Error bounds on the Al–H midpoint density in AlH₂

AlH₂ lies in the yz plane, with z pointing from Al along the bisector of its two equal bonds. It has Al–H = 1.61 Å and ∠HAlH = 118°. Ĥ is the Coulomb Hamiltonian of 5 electrons in all 12 6-31G orbitals outside a frozen core of 10 electrons, where Hartree–Fock (ROHF) fills 4a₁² 2b₂² 5a₁¹. Its rounded integrals define a finite-basis problem, not the continuum one. Energies are in mEh, with totals counted from E(ROHF) = −242.989 Eh. The spin-averaged Fock levels are 4a₁ −541 (52% on H), 2b₂ −420 (69% on H), 5a₁ −125 (90% on Al), 2b₁ 28, 3b₂ 155, 6a₁ 170, 7a₁ 225, 3b₁ 317, 8a₁ 330, 4b₂ 347, 9a₁ 1202 and 5b₂ 1236. Percentages are uncertified weights of orbitals on sets of like atoms and, below, of vectors in excitations i → a of the ROHF determinant (only the largest are listed).

ψ is the lowest of 2386 ²A₁ states (in C₂v), and A is the Al–H midpoint density, the density of all electrons halfway between those nuclei, averaged over the 2 such bonds (in a₀⁻³). Operators are projected on these states. Enclose ⟨A⟩ in ψ from the means E, a and standard deviations σ, Δ of Ĥ, A in trial states φ: configuration interaction truncated by excitation rank. A sharp floor under the second level may be used. Bounds are rounded outwards. Widths are taken from the printed bounds; other table entries, intermediate steps and diagnostics use unrounded values.

As an exception, ratios quoted in the text come from the printed numbers. Bounds on sin θ and the margin after ± are rounded up, and the worst-case cos θ down.

The one-electron matrix of A has the rounded eigenvalues 0 (×10), 0.0283, 0.029, and the frozen electrons add 0.0131. Filling the unrounded ones from either end with 3 up spins and 2 down spins gives A₋ = 0.013 ≤ A ≤ A₊ = 0.128. Shell by shell, ROHF gives 0.01309 (frozen electrons) + 2×0.01409 (4a₁) + 2×0.01151 (2b₂) + 0.00015 (5a₁) ≈ 0.0644. The determinant's Δ² = 2×0.0133² (2b₂ → 4b₂) + 2×0.0104² (4a₁ → 8a₁) + 2×0.00912² (4a₁ → 7a₁) + 2×0.00395² (4a₁ → 6a₁) + 2×0.00321² (2b₂ → 3b₂) + 2×0.00251² (2b₂ → 5b₂) + … ≈ 0.0284², and its σ² = 248² is 17% 4a₁ 2b₂ → 9a₁ 5b₂, 6.4% 2b₂² → 9a₁² and 6.3% 2b₂² → 5b₂². The second ²A₁ level (55% 5a₁ → 6a₁), rounded down, is β = 170. A verified Cholesky factorization of Ĥ − β plus a rank-one term proves that only ψ lies below it (this step needs the whole matrix, and is not timed below).

Write ψ = φ cos θ + χ sin θ, with χ ⊥ φ. Any admixture of levels above β adds to the spread of φ's energy, so (Temple, Eckart) tan θ ≤ σ/(β − E), which for CISD is 54.48/(170 + 43.9): at worst, sin θ = 0.247 and cos θ = 0.9690. If B ⪰ 0 has mean b in φ, Cauchy–Schwarz gives ⟨B⟩ ≥ ⟨ψ|B|φ⟩²/b ≥ (b cos θ − Δ sin θ)²/b for a positive bracket (Weinhold). Here a = 0.0640 and Δ = 0.02663. For B = A − 0.013 the bracket is 0.0510×0.9690 − 0.02663×0.247 = 0.0428, so ⟨A⟩ ≥ 0.013 + 0.0428²/0.0510 ≈ 0.04. For B = 0.128 − A the bracket is 0.0640×0.9690 − 0.02663×0.247 = 0.0554, so ⟨A⟩ ≤ 0.128 − 0.0554²/0.0640 ≈ 0.080. Without Δ, the bound a ± (A₊ − A₋) sin θ = 0.0640 ± 0.0284 is 1.8 times as wide.

The same steps for each trial state, with the milliseconds taken to find it, give:
φ | dimension | ms | E | σ | a | Δ | sin θ ≤ | lower | upper
ROHF | 1 | <0.1 | 0.0 | 248 | 0.0644 | 0.0284 | 0.825 | A₋ | 0.126
CIS | 20 | 0.3 | −0.8 | 247 | 0.0644 | 0.0284 | 0.823 | A₋ | 0.126
CISD | 205 | 3 | −43.9 | 54.5 | 0.0640 | 0.0266 | 0.247 | 0.049 | 0.080
CISDT | 882 | 77 | −44.8 | 41.7 | 0.0639 | 0.0266 | 0.191 | 0.052 | 0.076
CISDTQ | 1894 | 730 | −45.5 | 5.25 | 0.0639 | 0.0266 | 0.0244 | 0.0625 | 0.0653

Every interval contains the ROHF value, 0.06444, so the direction of the correlation shift is not decided. The width at CISDTQ is 5.2 times 0.000538, the distance from ROHF's 0.064442 to the uncertified true 0.063904.

Diagonalization (uncertified) gives E₀ = −45.50 and ⟨A⟩ = 0.06390, and locates the slack. For some of the trial states, the table compares the bound on sin θ that an exact E₀ would allow with the true value, and then shows what the error χ is made of and how much it changes ⟨A⟩:
φ | E − E₀ | Eckart's √((E − E₀)/(β − E₀)) | true sin θ | χ | unsigned cosine of χ and (A − a)φ | linear term, sin 2θ ⟨χ, Aφ⟩ | ⟨A⟩ − a
CISD | 1.6 | 0.086 | 0.034 | 60% triples | 0.049 | −9.0×10⁻⁵ | −0.00012
CISDT | 0.70 | 0.057 | 0.018 | 93% quadruples | 0.019 | −1.9×10⁻⁵ | −2.9×10⁻⁵
CISDTQ | 0.0097 | 0.0067 | 0.0020 | 97% 5-fold excitations | 0.014 | −1.5×10⁻⁶ | −1.6×10⁻⁶

At CISDT, the bound on sin θ is 11 times the truth: it allows for an error only 216 above E₀, while the root-mean-square excitation is 2260. For CISDT, (A − a)φ is 95% singles and χ mainly quadruples, and taking the two as parallel overstates the linear term 53-fold.

With CISDTQ's sin θ ≤ 0.0244, other observables are bounded too:
observable | range | ROHF | a | Δ | lower | upper
dipole moment μ_z, Σqz over all charges q, about the centre of nuclear charge (in D) | [−21.8, 32.2] | −0.85 | −0.58 | 5.20 | −0.85 | −0.30
number of promoted electrons, the total occupation of the orbitals that ROHF leaves empty | [0, 5] | 0 | 0.082 | 0.390 | 0.063 | 0.104

Varying Al–H, with new orbitals, CISDTQ gives:
Al–H | β − E | σ | sin θ ≤ | range | a | Δ | lower | upper
1.40 Å | 226 | 4.27 | 0.0189 | [0.04, 0.144] | 0.0935 | 0.0242 | 0.0926 | 0.0945
1.61 Å | 215 | 5.25 | 0.0244 | [0.013, 0.128] | 0.0639 | 0.0266 | 0.0625 | 0.0653
1.90 Å | 159 | 7.85 | 0.0493 | [0.002, 0.115] | 0.0449 | 0.0248 | 0.0424 | 0.0476
2.20 Å | 112 | 12.1 | 0.108 | [0.0005, 0.0931] | 0.0325 | 0.0200 | 0.0279 | 0.0374
2.60 Å | 74 | 15.1 | 0.199 | [0, 0.0596] | 0.0208 | 0.0126 | 0.0153 | 0.0272

So ⟨A⟩ falls at each step from 1.40 Å to 2.60 Å.